The best shape of cluster for the t–J–V model on the honeycomb lattice at n = 5/8

Spin-½ electrons move on an infinite two-dimensional lattice with sites A and B in each cell, and the operators c are projected so that no site is doubly occupied. Each cell's bonds, with the far end's cell offset in brackets, are A–B, B–A(1,0), B–A(0,1). Each site has three bonds.

  H = Σ_bonds [−t T_ij + V n_i n_j + J(S_i·S_j − (1/4) n_i n_j)],

with T_ij = Σ_σ (c†_iσ c_jσ + h.c.), n_i = n_i↑ + n_i↓ and S_i the spin at i. Here t = 1, V = 2 and J = 0.3. There are n = 5/8 electrons per site, or 5/4 per cell, and e is the ground-state energy per site.

Which of these clusters of seven sites gives the highest lower bound on e? Sites are named by position, so B10 is site B of cell (1,0).
  (a) A00 B00 A01 B01 A10 A11 B11
  (b) A00 B00 A01 B01 B10 A11 A20
  (c) A01 B01 B10 A11 B11 A12 A20
  (d) A00 B00 A01 B01 A02 A10 A11
  (e) A01 B01 A02 B02 B10 A11 A12
  (f) A01 B01 A02 B02 B10 A11 B11
  (g) A00 B00 A01 B01 A10 B10 A11

Bounds are rounded outwards (lower ones down, upper ones up). Gaps come from the printed numbers.

Averaging a ground state over the lattice's symmetries keeps its energy and gives equivalent terms equal means. All sites are equivalent. So if a cluster operator h has the same total coefficient, for each type of term, as one cell of H − μ Σ n_i, then 2e − 1.25μ = ⟨h⟩, which is at least the lowest level λ of h over all sectors of particle number and Sᶻ. Each bound has its own best μ, and a cluster's means refer to a mixture of the lowest states of h with the right density. A cell has three bonds, so with the sites numbered as listed, equal weights are:
cluster | bonds | shape | weight of a bond | of a site
(a) | 12 23 25 34 46 67 | tree | 1/2 | 2/7
(b) | 12 23 34 46 56 57 | path | 1/2 | 2/7
(c) | 12 24 34 37 45 56 | tree | 1/2 | 2/7
(d) | 12 23 26 34 45 47 | tree | 1/2 | 2/7
(e) | 12 23 26 34 47 56 | tree | 1/2 | 2/7
(f) | 12 23 26 34 56 67 | tree | 1/2 | 2/7
(g) | 12 23 25 34 47 56 67 | 6-ring, one dangling site | 3/7 | 2/7

Upper bounds come from trial states. Uncorrelated sites, filled at random, have energy 1155/1024. A Fermi sea with one fixed spin direction on each site in a tripled cell (a net spin of 0.31 per site, densities that differ by up to 0.28 on equivalent sites) gives e ≤ 0.3074. Separate strips holding 11/12 of the bonds, in matrix-product states of bond dimension 120, give e ≤ 0.2170. A gap is the distance from a lower bound to 0.2170, relative to the energy 1155/1024 − 0.2170 ≈ 0.9109 gained over the uncorrelated sites.

Each bound is at its best μ. N lists the particle numbers in one optimal mixture, with uncertified probabilities.
cluster | equal weights | optimized weights | gap | N | seconds
(a) | −0.4390 | −0.0568 | 30% | 4 (0.625), 5 (0.375) | 0.7
(b) | −0.3072 | −0.1415 | 39% | 4 (0.625), 5 (0.375) | 0.3
(c) | −0.2962 | −0.0329 | 27% | 4 (0.625), 5 (0.375) | 0.3
(d) | −0.4748 | −0.0377 | 28% | 4 (0.625), 5 (0.375) | 0.3
(e) | −0.3933 | −0.0413 | 28% | 4 (0.625), 5 (0.375) | 0.8
(f) | −0.4472 | −0.0009 | 24% | 3 (0.05), 4 (0.52), 5 (0.43) | 0.6
(g) | −0.2173 | −0.0139 | 25% | 4 (0.625), 5 (0.375) | 0.3

Cluster (f) is best after optimization, while with equal weights (g) is best. More bonds do not settle it: (g) has 7, against 6 in (f). Reweighting helps (f) most, by 0.4463.

The weights of (b), at μ = 5.49, round to
  h = −0.4(T_12 + T_57)/2 − 1.1(T_23 + T_56)/2 − 1.5(T_34 + T_46)/2 + 0.15(S_1·S_2 + S_5·S_7)/2 + 0.27(S_2·S_3 + S_5·S_6)/2 + 0.48(S_3·S_4 + S_4·S_6)/2 + 1.05(n_1 n_2 + n_5 n_7)/2 + 1.845(n_2 n_3 + n_5 n_6)/2 + 2.88(n_3 n_4 + n_4 n_6)/2 − 0.96(n_1 + n_7)/2 − 2.77(n_2 + n_5)/2 − 4.54(n_3 + n_6)/2 − 2.71 n_4.
With 0, 1, 2, … electrons the lowest levels are about 0.00, −3.63, −5.76, −6.83, −7.145, −7.145, −6.77, −5.62. The proved minimum gives e ≥ [−7.1455 + 5.49 × 1.25]/2 = −0.1415.

The weights of (g), at μ = 5.01, round to
  h = −0.52 T_12 − 1.62(T_23 + T_25)/2 − 0.56(T_34 + T_56)/2 − 0.3(T_47 + T_67)/2 − 0.1 S_1·S_2 + 0.34(S_2·S_3 + S_2·S_5)/2 + 0.32(S_3·S_4 + S_5·S_6)/2 + 0.34(S_4·S_7 + S_6·S_7)/2 + 1.31 n_1 n_2 + 2.53(n_2 n_3 + n_2 n_5)/2 + 1.235(n_3 n_4 + n_5 n_6)/2 + 0.7(n_4 n_7 + n_6 n_7)/2 − 1.09 n_1 − 3.65 n_2 − 3.14(n_3 + n_5)/2 − 1.61(n_4 + n_6)/2 − 0.53 n_7.
The levels are about 0.00, −4.23, −5.31, −6.10, −6.291, −6.290, −6.04, −4.72. The proved minimum gives e ≥ [−6.2911 + 5.01 × 1.25]/2 = −0.0143. A separate certificate, not shown, has less rounded coefficients, and its own minimum over all particle numbers gives −0.0139.

For (f), at μ = 4.97, h is the sum over rows of the coefficient times the average of the operators.
operators | equal share | mean at equal shares (uncertified) | optimized coefficient, rounded
T_ij, total −3:
  T_12 | 1/6 | 0.64 | −0.39
  T_23 | 1/6 | 0.50 | −0.6
  T_26 | 1/6 | 0.23 | −1.19
  T_34 | 1/6 | 0.69 | −0.1
  T_56, T_67 | 1/3 | 0.53 | −0.72
S_i·S_j, total 0.9:
  S_1·S_2 | 1/6 | −0.10 | 0.15
  S_2·S_3 | 1/6 | −0.05 | 0.13
  S_2·S_6 | 1/6 | −0.002 | 0.52
  S_3·S_4 | 1/6 | −0.11 | 0.13
  S_5·S_6, S_6·S_7 | 1/3 | −0.07 | −0.03
n_i n_j, total 5.775:
  n_1 n_2 | 1/6 | 0.20 | 1.3
  n_2 n_3 | 1/6 | 0.08 | 1.01
  n_2 n_6 | 1/6 | 0.05 | 1.09
  n_3 n_4 | 1/6 | 0.20 | 0.375
  n_5 n_6, n_6 n_7 | 1/3 | 0.11 | 2
n_i, total −9.94:
  n_1 | 1/7 | 0.77 | −0.99
  n_2 | 1/7 | 0.41 | −3.14
  n_3 | 1/7 | 0.46 | −1.14
  n_4 | 1/7 | 0.73 | −0.28
  n_5, n_7 | 2/7 | 0.90 | −1.53
  n_6 | 1/7 | 0.21 | −2.86
The levels are about 0.00, −4.32, −5.91, −6.216, −6.216, −6.213, −6.04, −4.67. The proved minimum gives e ≥ [−6.2160 + 4.97 × 1.25]/2 ≥ −0.0018. A separate certificate with less rounded coefficients gives −0.0009. Equal weights let ⟨n_5⟩ exceed ⟨n_6⟩ by 0.69, and the optimum brings both to about 0.63.

The gap 0.2179 of (f) splits among the terms of H by the difference of their uncertified means:
term | coefficient per site | mean in the bound | in the best trial state | part of the gap
T_ij | −1.5 | 0.5356 | 0.4169 | 0.178
S_i·S_j | 0.45 | −0.1227 | −0.0511 | 0.032
n_i n_j | 2.8875 | 0.2971 | 0.2997 | 0.008

Two shapes can share H, each adding its own λ. Pairing (f) with (a), (b), (c), (d), (e) or (g) gains nothing at this precision.

Result: −0.0009 ≤ e ≤ 0.2170, a gap of 24%. The lower bound comes from the separate certificate for cluster (f). The best mean-field energy found, 0.3074, is too high by 0.0904 to 0.3083.

With J and V tripled, the optimized bounds become (a) 1.4163, (b) 1.2656, (c) 1.4502, (d) 1.4445, (e) 1.4378, (f) 1.4909 and (g) 1.4648, so the lead is unchanged.